Weighted Anderson clusters for the spin-1 Heisenberg AB₂ chain with biquadratic exchange

Each cell n ∈ ℤ has spins aₙ, bₙ and cₙ of length 1 (ħ = 1), and

H = Σₙ [aₙ·bₙ + aₙ·cₙ + bₙ·aₙ₊₁ + cₙ·aₙ₊₁ + 2 [(aₙ·bₙ)² + (aₙ·cₙ)² + (bₙ·aₙ₊₁)² + (cₙ·aₙ₊₁)²]].

Bound the ground-state energy per cell, e, by sharing each coupling among its copies in a finite cluster, equally and then optimally.

Gaps come from the printed, rounded bounds.

If the translates of K add up to H, then e is at least K's lowest level. All bounds are verified and rounded outwards. On the consecutive sites a₁, b₁, c₁, a₂ (written a₁…a₂), equal shares give

K = a₁·b₁ + a₁·c₁ + b₁·a₂ + c₁·a₂ + 2 [(a₁·b₁)² + (a₁·c₁)² + (b₁·a₂)² + (c₁·a₂)²].

The sectors of K begin at 6.597 for total spin 0 (3 multiplets), 6.298 for 1 (6), (23 − √113)/2 ≈ 6.1849 for 2 (6), 8 for 3 (3) and 12 for 4 (1). So e ≥ 6.184.

On a₁…b₂, equal shares give

K = (1/2) (a₁·b₁ + a₂·b₂) + a₁·c₁ + b₁·a₂ + c₁·a₂ + (a₁·b₁)² + (a₂·b₂)² + 2 [(a₁·c₁)² + (b₁·a₂)² + (c₁·a₂)²].

The lowest sectors of K begin at 6.266 for total spin 0 (6 multiplets), 5.8547 for 1 (15), 6.253 for 2 (15) and 6.506 for 3 (10). So e ≥ 5.854.

The lowest multiplet has ⟨a₁·b₁⟩ = −0.15 and ⟨a₂·b₂⟩ = −0.89; ⟨(a₁·b₁)²⟩ = 1.12 and ⟨(a₂·b₂)²⟩ = 1.00. To first order, moving part of a positive coupling to a copy with a higher mean raises the level. Optimizing and rounding gives

K = 0.975 a₁·b₁ + 0.025 a₂·b₂ + a₁·c₁ + b₁·a₂ + c₁·a₂ + 1.8 (a₁·b₁)² + 0.2 (a₂·b₂)² + 2 (a₁·c₁)² + 2 (b₁·a₂)² + 2 (c₁·a₂)².

The lowest sectors of K begin at 6.300 for total spin 0, 6.202 for 1, 6.257 for 2 and 6.205 for 3. So e ≥ 6.202.

Matrix-product states of bond dimension χ give e ≤ 7.025 (χ = 2), 6.602 (χ = 4), 6.353 (χ = 8), 6.280 (χ = 16), 6.2780 (χ = 32) and 6.2779 (χ = 48). For 8 of the 14 clusters tried, picked by their results, the table has the lower bound with equal shares, that level's total spin, and the bound with optimized shares. A gap is the distance to 6.2779 as a fraction of that bound's depth below the infinite-temperature energy of 32/3.

cluster | spins | states | equal shares | total spin | gap | optimized | gap | time
a₁…a₂ | 4 | 81 | 6.184 | 2 | 2.1% | 6.184 | 2.1% | 0.01 s
a₁…b₂ | 5 | 243 | 5.854 | 1 | 9.7% | 6.202 | 1.7% | 0.04 s
b₁…c₂ | 5 | 243 | 6 | degenerate | 6.3% | 6 | 6.3% | 0.01 s
c₁…a₃ | 5 | 243 | 5.854 | 1 | 9.7% | 6.202 | 1.7% | 0.05 s
a₁…c₂ | 6 | 729 | 6.218 | 1 | 1.4% | 6.226 | 1.2% | 0.08 s
b₁…b₃ | 7 | 2187 | 5.877 | 1 | 9.1% | 6.232 | 1.0% | 0.3 s
a₁…b₃ | 8 | 6561 | 6.037 | 1 | 5.5% | 6.245 | 0.75% | 4 s
a₁…c₃ | 9 | 19683 | 6.266 | 2 | 0.27% | 6.2687 | 0.21% | 6 s

So 6.2687 ≤ e ≤ 6.2779. The lower bound comes from the row a₁…c₃, by a separate certificate that is not printed. On b₁…b₃ optimizing gains 0.355. With the rest kept equal, reweighting aₙ·bₙ, bₙ·aₙ₊₁ and cₙ·aₙ₊₁ alone recovers 87% of the unrounded gain; (aₙ·bₙ)², (bₙ·aₙ₊₁)² and (cₙ·aₙ₊₁)² alone, 20% (separate gains need not add up).

On a₁…c₃, the rounded shares below, listed from left to right, prove e ≥ 6.2686. This cluster's 6.2687 in the table above uses the shares before rounding. At the optimum, some state of the lowest level gives all copies of a term one mean. The means are uncertified.

term | copies' means at equal shares | new shares | common mean at the optimum | trial state
aₙ·bₙ | −0.51, −0.51, −0.51 | 0.12, 0.57, 0.31 | −0.507 | −0.507
aₙ·cₙ | −0.51, −0.51, −0.51 | 0.12, 0.57, 0.31 | −0.507 | −0.507
bₙ·aₙ₊₁ | −0.51, −0.50 | 0.6, 0.4 | −0.502 | −0.507
cₙ·aₙ₊₁ | −0.51, −0.50 | 0.6, 0.4 | −0.502 | −0.507
(aₙ·bₙ)² | 1.04, 1.04, 1.03 | 0.35, 1.08, 0.57 | 1.037 | 1.038
(aₙ·cₙ)² | 1.04, 1.04, 1.03 | 0.35, 1.08, 0.57 | 1.037 | 1.038
(bₙ·aₙ₊₁)² | 1.04, 1.03 | 1.13, 0.87 | 1.034 | 1.038
(cₙ·aₙ₊₁)² | 1.04, 1.03 | 1.13, 0.87 | 1.034 | 1.038

Periodic rings have the uncertified energies per cell 6.2984 for 2 cells (above [6.2687, 6.2779]) and 6.2728 for 3 (inside).

With coupling J on (aₙ·bₙ)², (aₙ·cₙ)², (bₙ·aₙ₊₁)² and (cₙ·aₙ₊₁)², the cluster a₁…b₂ has these rounded best shares. The upper bounds use χ ≤ 16.

J | equal-share bound | shares of aₙ·bₙ | (aₙ·bₙ)² | e ≥ | e ≤
0.5 | −0.979 | 0.3, 0.7 | 0.28, 0.22 | −0.908 | −0.597
1 | 1.622 | 1, 0 | 1, 0 | 2 | 2.000001
3 | 9.954 | 1, 0 | 2.6, 0.4 | 10.250 | 10.386
4 | 14.010 | 0.95, 0.05 | 3.35, 0.65 | 14.322 | 14.442